A one-dimensional mixture of three Bose gases and two Fermi gases with contact repulsion

Spinless particles fill an infinite line, with ħ = 1, total density 1 and pair potentials λc δ(x − x′). We bound the ground-state energy per particle, E, at λ = 0.02, 0.1, 0.5 and 10.

Species | Density | Mass | c with A | c with B | c with C | c with D | c with E
A (boson) | 0.3 | 1 | 8 | 5 | 3 | 0 | 3
B (boson) | 0.3 | 4 | 5 | 6 | 3 | 2 | 0
C (boson) | 0.2 | 4 | 3 | 3 | 3 | 1 | 2
D (fermion) | 0.1 | 2 | 0 | 2 | 1 | – | 1
E (fermion) | 0.1 | 1 | 3 | 0 | 2 | 1 | –

Bounds on E and e(γ) are rounded outwards (lower ones down, upper ones up). Gaps come from the printed numbers.

A Lieb–Liniger gas of density n, inverse mass μ and coupling g has the energy density μn³e(γ)/2, with γ = g/(μn). Here e rises from γ at weak coupling to π²/3, and is enclosed from its integral equation, at the unrounded γ. The lowest state of any symmetry is bosonic, so this is a lower bound for any set of species that share μ and g. Split H into such pieces, where the μ's of those that hold a species add to at most its 1/mass, and the g's of those that hold a pair to at most its λc. The pieces' energies add to a lower bound. Like fermions never meet, so their coupling counts as ∞.

λ | Piece | n | μ | g | γ | e(γ) ≥ | Energy
0.02 | ABC | 0.8 | 0.16 | 0.06 | 0.469 | 0.3466 | 0.01420
0.02 | AB | 0.6 | 0.075 | 0.04 | 0.889 | 0.5835 | 0.00473
0.02 | AE | 0.4 | 0.33 | 0.06 | 0.455 | 0.3377 | 0.00357
0.02 | BD | 0.4 | 0.015 | 0.02 | 3.33 | 1.435 | 0.00069
0.02 | DE | 0.2 | 0.023 | 0.02 | 4.35 | 1.653 | 0.00015
0.02 | D | 0.1 | 0.462 | ∞ | ∞ | 3.289 | 0.00076
0.02 | E | 0.1 | 0.647 | ∞ | ∞ | 3.289 | 0.00106
So E ≥ 0.0251. Unused coupling: BD 0.02, CD 0.02, CE 0.04.
0.1 | ABC | 0.8 | 0.17 | 0.277 | 2.04 | 1.063 | 0.04626
0.1 | ACE | 0.6 | 0.08 | 0.0226 | 0.471 | 0.3479 | 0.00301
0.1 | AB | 0.6 | 0.08 | 0.223 | 4.65 | 1.708 | 0.01476
0.1 | AE | 0.4 | 0.67 | 0.2774 | 1.04 | 0.6561 | 0.01407
0.1 | DE | 0.2 | 0.12 | 0.1 | 4.17 | 1.618 | 0.00078
0.1 | D | 0.1 | 0.38 | ∞ | ∞ | 3.289 | 0.00062
0.1 | E | 0.1 | 0.13 | ∞ | ∞ | 3.289 | 0.00021
So E ≥ 0.0797. Unused coupling: AC 0.0004, BB 0.1, BC 0.023, BD 0.2, CC 0.0004, CD 0.1, CE 0.1774.
0.5 | ABC | 0.8 | 0.25 | 1.5 | 7.50 | 2.096 | 0.1341
0.5 | AE | 0.4 | 0.62 | 1.5 | 6.05 | 1.925 | 0.0382
0.5 | DE | 0.2 | 0.38 | 0.5 | 6.58 | 1.992 | 0.0030
0.5 | A | 0.3 | 0.13 | 1 | 25.6 | 2.833 | 0.0050
0.5 | D | 0.1 | 0.12 | ∞ | ∞ | 3.289 | 0.0002
So E ≥ 0.180. Unused coupling: AB 1, BB 1.5, BD 1, CD 0.5, CE 1.
10 | ABC | 0.8 | 0.25 | 30 | 150 | 3.203 | 0.2050
10 | AE | 0.4 | 0.75 | 30 | 100 | 3.162 | 0.0759
10 | DE | 0.2 | 0.25 | 10 | 200 | 3.225 | 0.0032
10 | D | 0.1 | 0.25 | ∞ | ∞ | 3.289 | 0.0004
So E ≥ 0.284. Unused coupling: AA 20, AB 20, BB 30, BD 20, CD 10, CE 20.

From above, a group of species shares one Lieb–Liniger wavefunction, with μ averaged over its particles and g over its pairs. Groups that overlap are independent, and add the mean field λc n n′ for each two of their species. Separate domains divide the line; n is then the density inside one, and its energy is weighted by its share.

λ | Group | Domain (share) | n | μ | g | γ | e(γ) ≤ | Energy
0.02 | ABC | 1 (1) | 0.8 | 17/32 | 3/32 | 0.221 | 0.1798 | 0.02445
0.02 | D | 1 (1) | 0.1 | 0.5 | ∞ | ∞ | 3.290 | 0.00082
0.02 | E | 1 (1) | 0.1 | 1 | ∞ | ∞ | 3.290 | 0.00165
Mean field adds 0.00440, so E ≤ 0.0314.
0.1 | AC | 1 (0.59) | 50/59 | 0.7 | 0.48 | 0.809 | 0.5421 | 0.06813
0.1 | D | 1 (0.59) | 10/59 | 0.5 | ∞ | ∞ | 3.290 | 0.00236
0.1 | B | 2 (0.41) | 30/41 | 0.25 | 0.6 | 3.28 | 1.424 | 0.02859
0.1 | E | 2 (0.41) | 10/41 | 1 | ∞ | ∞ | 3.290 | 0.00979
Mean field adds 0.00339, so E ≤ 0.1123.
0.5 | A | 1 (0.46) | 15/23 | 1 | 4 | 6.13 | 1.937 | 0.1236
0.5 | D | 1 (0.46) | 5/23 | 0.5 | ∞ | ∞ | 3.290 | 0.0039
0.5 | B | 2 (0.35) | 6/7 | 0.25 | 3 | 14.0 | 2.532 | 0.0698
0.5 | E | 2 (0.35) | 2/7 | 1 | ∞ | ∞ | 3.290 | 0.0134
0.5 | C | 3 (0.19) | 20/19 | 0.25 | 1.5 | 5.70 | 1.877 | 0.0520
So E ≤ 0.263.
10 | A | 1 (0.48) | 0.625 | 1 | 80 | 128 | 3.190 | 0.1869
10 | D | 1 (0.48) | 5/24 | 0.5 | ∞ | ∞ | 3.290 | 0.0036
10 | B | 2 (0.32) | 15/16 | 0.25 | 60 | 256 | 3.240 | 0.1068
10 | E | 2 (0.32) | 5/16 | 1 | ∞ | ∞ | 3.290 | 0.0161
10 | C | 3 (0.2) | 1 | 0.25 | 30 | 120 | 3.183 | 0.0796
So E ≤ 0.393.

Method | λ = 0.02 | λ = 0.1 | λ = 0.5 | λ = 10
E ≥, pieces of one species (0.05 s per λ) | 0.0114 | 0.0286 | 0.049 | 0.060
E ≥, pieces of up to two species (0.1 s) | 0.0211 | 0.0620 | 0.133 | 0.194
E ≥, pieces of up to three species (0.2 s) | 0.0251 | 0.0797 | 0.180 | 0.284
E ≥, pieces of up to four species (0.2 s) | 0.0251 | 0.0797 | 0.180 | 0.284
E ≥, pieces of up to five species (0.2 s) | 0.0251 | 0.0797 | 0.180 | 0.284
E ≤, all independent | 0.0321 | 0.1317 | 0.565 | 10.361
E ≤, one group | 0.9459 | 0.9459 | 0.946 | 0.946
E ≤, all apart | 0.1001 | 0.2547 | 0.536 | 0.804
E ≤, best grouping | 0.0314 | 0.1123 | 0.263 | 0.393
best gap/upper bound | 20% | 29% | 32% | 28%